Band minimum with Rashba spin–orbit coupling and a Zeeman term, in an oblique lattice with plane group p2

A spin-½ particle in the infinite plane has H = p² + 0.6 p₁σy − 0.6 p₂σx + 0.2 σz + V, where p₁ and p₂ are the components of −i∇ along ∇x and across it (on the side of ∇y), and

V = −0.4 C₁ − 0.4 C₂ − 0.2 C₃
C₁ = cos x
C₂ = cos y
C₃ = cos(x − y)

The coordinates are the phases bᵢ·r of the cell's reciprocal basis, so ∇² = ∂x² + 0.5∂x∂y + 1.5∂y², with energies in units of ħ²b₁²/2m. Reciprocal vectors G = (h, j) have integer entries, and |G|² = h² + 0.5hj + 1.5j². Bound its least energy E₁ over all Bloch vectors. Γ is the point k = 0.

Bounds are rounded outwards (lower ones down, upper ones up), and squared distances are rounded up. Percentages come from the printed numbers.

Term by term, V ≥ v = −(0.4×1 + 0.4×1 + 0.2×1) = −1. First bound E₀, the least energy of p² + V, whose eigenfunction is positive and so fully symmetric.

function | t = p² | mean square
f₁ = 1 | 0 | 1
f₂ = cos x | 1 | 1/2
f₃ = cos y | 1.5 | 1/2
f₄ = cos(x − y) | 2 | 1/2
f₅ = cos(x + y) | 3 | 1/2
f₆ = cos 2x | 4 | 1/2
f₇ = cos(2x − y) | 4.5 | 1/2

C₁f₁ = f₂
C₂f₁ = f₃
C₃f₁ = f₄
Vf₁ = −0.4 f₂ − 0.4 f₃ − 0.2 f₄
C₁f₂ = (1/2) f₁ + (1/2) f₆
C₂f₂ = (1/2) f₄ + (1/2) f₅
C₃f₂ = (1/2) f₃ + (1/2) f₇
Vf₂ = −0.2 f₁ − 0.1 f₃ − 0.2 f₄ − 0.2 f₅ − 0.2 f₆ − 0.1 f₇

Orthogonal to f₁ and f₂, p² + V ≥ t + v ≥ 1.5 − 1 = 0.5. So E = −0.23 is a lower bound if the Schur complement of p² + V − E on f₁ and f₂ is nonnegative. Each other function lowers that by at most the product of its couplings over t + v − E, which leaves [[a, b], [b, c]], with
a = 0.23 − 0.08/0.73 − 0.02/1.23 ≥ 0.1041
c = 0.615 − 0.005/0.73 − 0.02/1.23 − 0.02/2.23 − 0.02/3.23 − 0.005/3.73 ≥ 0.5753
|b| = |−0.2 − 0.02/0.73 − 0.02/1.23| ≤ 0.2437
As a > 0 and ac ≥ b², E₀ ≥ −0.23. From above, f₁ + u f₂ has energy (−0.4 u + 0.5 u²)/(1 + 0.5 u²), and u = 0.37 gives E₀ ≤ −0.074. More functions give −0.1571 ≤ E₀ ≤ −0.1570.

Without V the least energy is min [p² − √(0.36 p² + 0.04)] = −0.2, so E₁ ≥ −1.200. Multiplying the minimizing spinor plane wave by that eigenfunction gives E₁ ≤ E₀ − 0.2 ≤ −0.357. Completing squares, H = (p₁ + 0.3σy)² + (p₂ − 0.3σx)² − 0.18 + 0.2σz + V. A gauge field, even a matrix one, can't bring the kinetic energy below that of the spinor's modulus, so this diamagnetic inequality gives E₁ ≥ E₀ − 0.18 − 0.2 ≥ −0.538. Or give a share s of p² to the spin terms and the rest to V, and add the two parts' least energies. These rows include the best of s = 0.1, 0.2, …, 0.9:

s | spin part ≥ | lattice part ≥ | E₁ ≥
0.2 | −0.473 | −0.196 | −0.669
0.4 | −0.270 | −0.255 | −0.525
0.6 | −0.217 | −0.351 | −0.568

V's symmetries, with the spin turned to match, leave 1/2 of the zone, a polygon with corners (3/23, −12/23), (−3/23, 12/23), (14/23, −10/23), (9/23, 10/23) and (9/23, −13/23). Keep 78 spinor waves, and use H ≥ p² − 0.6 |p| − 1.2 on the rest, with |p| ≥ |G| − max |k|, in a Schur complement at energy 0.6, to get a lower matrix. Cut the domain into cells, and let μ be the lower matrix's least eigenvalue at k, which is at most the lowest band there. For any point c, μ − |k − c|² is concave in k, so its least value at the corners bounds the whole cell. With rounded entries, eight triangles give E₁ ≥ −0.494:

corners | μ there | c | squared distance to c | least difference
(0, 0), (−3/23, 12/23), (9/46, 5/23) | −0.399, −0.331, −0.378 | (−0.05, 0.22) | 0.070, 0.131, 0.061 | −0.469
(3/23, −12/23), (0, 0), (6/23, −1/23) | −0.331, −0.399, −0.393 | (0.12, −0.22) | 0.136, 0.074, 0.080 | −0.473
(3/23, −12/23), (14/23, −10/23), (6/23, −1/23) | −0.331, −0.319, −0.393 | (0.25, −0.26) | 0.133, 0.144, 0.072 | −0.465
(3/23, −12/23), (14/23, −10/23), (9/23, −13/23) | −0.331, −0.319, −0.319 | (0.36, −0.48) | 0.061, 0.071, 0.011 | −0.392
(9/46, 5/23), (−3/23, 12/23), (9/23, 10/23) | −0.378, −0.331, −0.319 | (0.12, 0.36) | 0.031, 0.082, 0.093 | −0.413
(6/23, −1/23), (0, 0), (9/23, 10/23) | −0.393, −0.399, −0.319 | (0.17, 0.18) | 0.074, 0.093, 0.175 | −0.494
(6/23, −1/23), (1/2, 0), (9/23, 10/23) | −0.393, −0.382, −0.319 | (0.31, 0.15) | 0.064, 0.056, 0.140 | −0.459
(6/23, −1/23), (14/23, −10/23), (1/2, 0) | −0.393, −0.319, −0.382 | (0.43, −0.17) | 0.042, 0.114, 0.055 | −0.437

Ritz's value at Γ gives E₁ ≤ −0.398038. The slack is the distance to the best upper bound, as a share of E₀ − E₁ ≈ 0.241. Now bisect the worst cell repeatedly, each half keeping its parent's bound if that is better. Here the corner values and distances aren't rounded.

method | E₁ ≥ | slack | time
diamagnetic | −0.538 | 58% | –
sharing, s = 0.4 | −0.525 | 53% | –
three triangles | −0.737 | 141% | 18 ms
eight triangles | −0.492 | 39% | 68 ms
30 triangles | −0.410 | 5.0% | 0.3 s
120 triangles | −0.39815 | 0.046% | 1.2 s
500 triangles | −0.398040 | 0.00083% | 4.9 s

So −0.398040 ≤ E₁ ≤ −0.398038. The spin terms gain between 1.20 and 1.21 times what they do without V. At other couplings:

spin–orbit terms times | E₀ − E₁ | without V | a near-best k
0.5 | [0.208, 0.209] | 0.200 | (0, 0)
1 | [0.240, 0.242] | 0.200 | (0, 0)
1.5 | [0.355, 0.357] | 0.252 | (0.45, 0.22)